Exactly solvable pieces for the spin-1 Heisenberg model on the line graph of the tungsten carbide net, J = (−1, 1, 1)

Spins 1 sit on the infinite line graph of the tungsten carbide net (a site on each of its bonds, with two sites joined if those bonds meet). Its 3D cell has six sites (A1 to A6), and A2(0,0,1) is A2 shifted by (0,0,1) cells. Each cell's 30 bonds form three symmetry classes:
class 1, J₁ = −1: A1–A2, A1–A2(0,0,1), A3–A5, A3–A5(0,0,−1), A4–A6, A4–A6(0,0,−1) (making chains)
class 2, J₂ = 1: A1–A3, A1–A3(1,0,1), A1–A4, A1–A4(1,1,1), A2–A5, A2–A5(1,0,−1), A2–A6, A2–A6(1,1,−1), A3–A6, A3–A6(0,1,−1), A4–A5, A4–A5(0,−1,−1) (making a connected net)
class 3, J₃ = 1: A1–A5, A1–A5(1,0,0), A1–A6, A1–A6(1,1,0), A2–A3, A2–A3(1,0,0), A2–A4, A2–A4(1,1,0), A3–A4, A3–A4(0,1,0), A5–A6, A5–A6(0,1,0) (making sheets)
H = Σ J Sᵢ·Sⱼ counts each bond once, with ħ = 1. Bound the ground-state energy per site, e.

Decimal bounds are rounded outwards (lower ones down, upper ones up). Gaps and percentages come from the printed numbers.

Let cₖ be the mean of ⟨S·S⟩ over class k. The classes have 1, 2 and 2 bonds per site, so e = −c₁ + 2c₂ + 2c₃. An operator inequality on a small piece, averaged over its symmetry copies, constrains c₁, c₂ and c₃ in any state. Minimizing e under such constraints gives a lower bound. A piece's sites are numbered as listed, and a sum of spins shares its letter with its quantum number.

Single bonds allow −2 ≤ c₁, c₂, c₃ ≤ 1, so e ≥ −9, with the optimum c = (1, −2, −2).

Stars.
(a) On the eight-arm star {A1, A3, A4, A5, A6, A5(1,0,0), A3(1,0,1), A6(1,1,0), A4(1,1,1)}, K = S₂+…+S₉ and T = S₁+K give S₁·K = (1/2)T(T+1) − (1/2)K(K+1) − 1, with minimum −9 at (K, T) = (8, 7) (next −8 at (7, 6), then −7 at (6, 5)). Its bonds 1–2, 1–3, 1–7, 1–9 (class 2) and 1–4, 1–5, 1–6, 1–8 (class 3) give 4c₂ + 4c₃ ≥ −9, which the last optimum's −16 violates.
By c₁ ≤ 1 and (a), e = (−c₁) + (1/2)(4c₂ + 4c₃) ≥ −1 − 9/2 = −11/2, now at c = (1, −1, −5/4).

Simplices.
(b) On the 6-site simplex {A1, A2, A3, A4, A5, A6}, T = S₁+…+S₆ gives (the sum of all pairs' products among S₁, S₂, S₃, S₄, S₅, S₆) = (1/2)T(T+1) − 6, with minimum −6 at T = 0 (next −5 at 1, then −3 at 2). Its three class-1, six class-2 and six class-3 bonds give 3c₁ + 6c₂ + 6c₃ ≥ −6, which the last optimum's −21/2 violates.
By c₁ ≤ 1 and (b), e = 2(−c₁) + (1/3)(3c₁ + 6c₂ + 6c₃) ≥ −2 − 2 = −4, now at c = (1, −1/2, −1).

Complete multipartite pieces.
(c) On the complete bipartite graph of 2 + 4 sites {A1, A2, A3, A4, A5, A6}, K = S₁+S₂, L = S₃+S₄+S₅+S₆ and T = K+L give K·L = (1/2)T(T+1) − (1/2)L(L+1) − (1/2)K(K+1), with minimum −10 at (K, L, T) = (2, 4, 2) (next −8 at (2, 3, 1)). Its bonds 1–3, 1–4, 2–5, 2–6 (class 2) and 1–5, 1–6, 2–3, 2–4 (class 3) give 4c₂ + 4c₃ ≥ −10, which the last optimum's −6 satisfies.
They gain nothing, as c = (1, −1/2, −1) still satisfies all 14 inequalities kept for these pieces. The others aren't listed here.

Pieces with weighted inner bonds.
(d) On the 9-site piece {A1, A3, A4, A5, A6, A5(1,0,0), A3(1,0,1), A6(1,1,0), A4(1,1,1)}, K = S₂+S₃+S₄+S₅, L = S₆+S₇+S₈+S₉, M = K+L and T = S₁+M give 3S₁·M + S₆·S₇ + S₆·S₈ + S₆·S₉ + S₇·S₈ + S₇·S₉ + S₈·S₉ + S₂·S₃ + S₂·S₄ + S₂·S₅ + S₃·S₄ + S₃·S₅ + S₄·S₅ = (3/2)T(T+1) − (3/2)M(M+1) + (1/2)L(L+1) + (1/2)K(K+1) − 11, with minimum −17 at (K, L, M, T) = (2, 2, 4, 3), (2, 3, 5, 4) and (3, 3, 6, 5) (next −16), up to swapping like groups of sites. Its four class-1, eight class-2 and eight class-3 bonds, counted with their weights, give 4c₁ + 16c₂ + 16c₃ ≥ −17, which the last optimum's −20 violates.
By c₁ ≤ 1 and (d), e = (3/2)(−c₁) + (1/8)(4c₁ + 16c₂ + 16c₃) ≥ −3/2 − 17/8 = −29/8, now at c = (1, −41/80, −4/5).

Trial states give upper bounds.
Point the spins in a plane, with A1 at 0°, A2 at 0°, A3 at 120°, A4 at 240°, A5 at 120°, A6 at 240° in every cell. Then c₁ = cos 0°, c₂ = cos 120° and c₃ = cos 120°, so e ≤ −3.
Put A4 and A6 down and A1, A2, A3 and A5 up in every cell. Then 0 of 6, 8 of 12 and 8 of 12 bonds are antiparallel, so c = (1, −1/3, −1/3) and e ≤ −7/3 < −2.3333.
On each antiparallel bond, with i up and j down, now apply exp(−2iθ SˣᵢSʸⱼ), and write s = sin θ, u = cos θ. These gates commute, and a partner of spin S shortens a site's mean spin by u^(2S). Summing 2S over a site's partners gives m = 8 (A1, A2, A3, A5) and 16 (A4, A6). With g = uᵐ⁻¹, a gated bond's ⟨S·S⟩ is multiplied by gᵢgⱼ + s(gᵢ + gⱼ), and any other's by u^(2S) for each partner that its ends don't share:
  c₁ = (2/3)u⁸ + (1/3)u¹⁶
  c₂ = (1/3)u⁸ − (2/3)u²² − (2/3)su⁷ − (2/3)su¹⁵
  c₃ = (1/3)u⁸ − (2/3)u²² − (2/3)su⁷ − (2/3)su¹⁵
At s = 0.09, c ≈ (0.9577, −0.4017, −0.4017) and e ≤ −2.5645.

Each row keeps the pieces above it, except in the last column. Gaps run from the exact fractions above to the −3 of the coplanar state, relative to its magnitude.
pieces added | inequalities kept for these pieces (the strongest for each left side) | e ≥ | gap | e ≥ from these and single bonds
single bonds | 6 | −9.0000 | 200% | −9.0000
stars | 21 | −5.5000 | 83% | −5.5000
simplices | 6 | −4.0000 | 33% | −4.0000
complete multipartite pieces | 14 | −4.0000 | 33% | −6.0000
pieces with weighted inner bonds | 590 | −3.6250 | 21% | −3.6250
The last column also rests on:
  for complete multipartite pieces, e = (−c₁) + (1/2)(4c₂ + 4c₃) ≥ −1 − 5 = −6
Of the inequalities kept in all rows together, 627 aren't printed above, as no bound in the table needs them.

So −3.6250 ≤ e ≤ −3.0000. The coplanar state, with c = (1, −1/2, −1/2), leaves slack 0 in c₁ ≤ 1 and 5 in (d). Multiplied by 3/2 and 1/8, that is 0% and 100% of the gap of 5/8. With e ≤ −3, the inequalities above force c₁ ≥ 0.583.

Varying J₃ alone also uses:
  −6c₁ + 4c₂ − 6c₃ ≥ −8, from weights 2 (1–2, 3–4) and −3 (1–3, 1–4, 2–3, 2–4) on the tetrahedron {A1, A3, A2, A5}
  10c₃ ≥ −8, from weights 2 (1–2, 1–3, 1–4, 1–5) and 1 (2–3, 4–5) on the bow tie {A1, A5, A6, A5(1,0,0), A6(1,1,0)}
  8c₂ + 2c₃ ≥ −8, from weights 2 (1–2, 1–3, 1–4, 1–5) and 1 (2–3, 4–5) on the bow tie {A1, A3, A4, A3(1,0,1), A4(1,1,1)}
  12c₂ + 8c₃ ≥ −14, from weights 2 (1–2, 1–3, 1–4, 1–5, 1–6, 1–7, 1–8, 1–9) and 1 (2–3, 4–5, 6–7, 8–9) on the four-triangle windmill {A1, A3, A6, A4, A5, A5(1,0,0), A4(1,1,1), A3(1,0,1), A6(1,1,0)}
The bound is then a broken line:
J₃ | optimal c | e ≥
0 to 1/4 | (1, −13/14, −2/7) | −20/7 − (4/7)J₃
1/4 to 2/3 | (1, −9/10, −2/5) | −14/5 − (4/5)J₃
2/3 to 1 | (1, −7/8, −7/16) | −11/4 − (7/8)J₃
1 to 2 | (1, −41/80, −4/5) | −81/40 − (8/5)J₃